The fourth heavy-hole miniband of a GaAs/AlGaAs superlattice with seven layers in 11.7 nm

At zero in-plane momentum, a heavy hole's envelope u(z) has H = −(d/dz) p (d/dz) + V, with p = (38.1/m) meV nm² for a relative mass m. These model layers repeat without end:

layer | material | d (nm) | V (meV) | m
1 | Al0.3Ga0.7As | 1.5 | 150 | 0.38
2 | GaAs | 2 | 0 | 0.35
3 | Al0.1Ga0.9As | 1.5 | 50 | 0.36
4 | Al0.2Ga0.8As | 1.2 | 100 | 0.37
5 | GaAs | 2 | 0 | 0.35
6 | Al0.4Ga0.6As | 1 | 200 | 0.39
7 | Al0.1Ga0.9As | 2.5 | 50 | 0.36

Enclose miniband 4 for all Bloch vectors, in meV.

All bounds are rounded outwards (lower ones down, upper ones up). Widths, gaps and percentages come from the printed bounds.

A free (Neumann) cut lets u jump, so it can only lower the levels. A hard (Dirichlet) one forces u = 0, and can only raise them. Neither leaves any dependence on the Bloch vector. Cutting all seven interfaces leaves boxes with levels V + p(jπ/d)², from j = 0 if free and j = 1 if hard. Here p ≈ 100.26, 108.86, 105.83, 102.973, 108.86, 97.69, 105.83 and pπ²/d² ≈ 439.8, 268.6, 464.2, 705.8, 268.6, 964.2, 167.1. Rounded outwards, the free levels start 0, 0, 50, 50, 100 and the hard ones 218, 269, 269, 515, 590.

Cutting through the middles of layers 1, 4 and 6 leaves three wells.

between layers | lowest free levels ≥ | lowest hard levels ≤
1 and 4 | 41.3, 118.0, 249.0 | 63.9, 216.2, 442.4
4 and 6 | 42.2, 199.8 | 115.7, 462.1
6 and 1 | 82.7, 192.2 | 128.2, 361.1

Sorted, these put miniband 4 in [118.0, 216.2] and miniband 5 above 192.2, which doesn't separate them.

Each level is certified by a count. A layer's solution with end values u and w gives ⟨H − E⟩ = a(u² + w²) − 2buw, where q = √(|E − V|/p), a = pq cot qd and b = pq/sin qd (hyperbolic if E < V). Adding these forms gives an exact Schur complement, a cyclic matrix in which neighbouring interfaces couple by −b (the last by +b if u is antiperiodic). So the levels below E number Σ ⌊qd/π⌋, over layers with E > V, plus that matrix's negative pivots (Wittrick–Williams).

By Floquet theory the bottom of miniband 4 is the fourth antiperiodic level. At E = 151.3, with p and q unrounded in the later columns:

layer | E − V | q | qd | a | b
1 | 1.3 | 0.1139 | 0.171 | 66.19 | 67.17
2 | 151.3 | 1.1789 | 2.358 | −128.77 | 181.80
3 | 101.3 | 0.9783 | 1.468 | 10.73 | 104.10
4 | 51.3 | 0.7058 | 0.847 | 64.24 | 97.00
5 | 151.3 | 1.1789 | 2.358 | −128.77 | 181.80
6 | −48.7 | 0.7060 | 0.706 | 113.41 | 90.02
7 | 101.3 | 0.9783 | 2.446 | −124.00 | 161.55

From the interface before layer 1, the diagonal is −57.81, −62.58, −118.04, 74.97, −64.53, −15.36, −10.59 and the corner entry 161.55. These rounded entries have pivots −57.8, 15.5, −2255, 79.8, −182, 166, 0.88, of the same signs as the exact ones, so the count is 0 + 3 = 3 and the bottom is above 151.3.

The top of miniband 4 is the fourth periodic level. At E = 168.8:

layer | E − V | q | qd | a | b
1 | 18.8 | 0.4330 | 0.650 | 57.17 | 71.78
2 | 168.8 | 1.2453 | 2.491 | −177.91 | 223.67
3 | 118.8 | 1.0595 | 1.589 | −2.07 | 112.15
4 | 68.8 | 0.8174 | 0.981 | 56.35 | 101.29
5 | 168.8 | 1.2453 | 2.491 | −177.91 | 223.67
6 | −31.2 | 0.5651 | 0.565 | 107.88 | 92.68
7 | 118.8 | 1.0595 | 2.649 | −208.78 | 236.98

From the interface before layer 1, the diagonal is −151.61, −120.74, −179.98, 54.28, −121.56, −70.03, −100.90 and the corner entry −236.98. These rounded entries have pivots −152, −86.8, 397, 22.6, −576, 16.8, −6.4, of the same signs as the exact ones, so the count is 0 + 4 = 4 and the top is below 168.8.

Bisecting on the same count gives the levels for each choice of cut:

cut at | bottom ≥ | top ≤ | excess over the last row's width | time
every interface | 50 | 515 | 2571% | –
every barrier | 118.0 | 216.2 | 464% | 0.7 s
middle of layer 1 only | 146.5 | 174.1 | 59% | 0.1 s on average
middle of layer 2 only | 113.0 | 205.3 | 430% | –
middle of layer 3 only | 134.6 | 210.5 | 336% | –
middle of layer 4 only | 132.4 | 184.7 | 200% | –
middle of layer 5 only | 114.5 | 212.6 | 463% | –
middle of layer 6 only | 150.5 | 169.8 | 11% | –
middle of layer 7 only | 112.7 | 211.7 | 469% | –
no cut | 151.35 | 168.76 | – | 63 ms

The free cut in layer 4 loses about 19 at the bottom. Adding γu² just after it and subtracting γu² just before it changes nothing in the uncut crystal, but makes the bound 145.82 at γ = −43, 151.35 at γ = −87 and 136.09 at γ = −170 meV nm. These γ are chosen from the uncut crystal's edge state, as about half, once and twice its p(du/dz)/u ≈ −86.8 there.

With no cut, the bottom is also at most 151.36 and the top at least 168.75, so the width lies in [17.39, 17.41]. Miniband 3 ends in [109.43, 109.44], so the gap below lies in [41.91, 41.93]. Miniband 5 starts in [212.57, 212.58], so the gap above lies in [43.81, 43.83].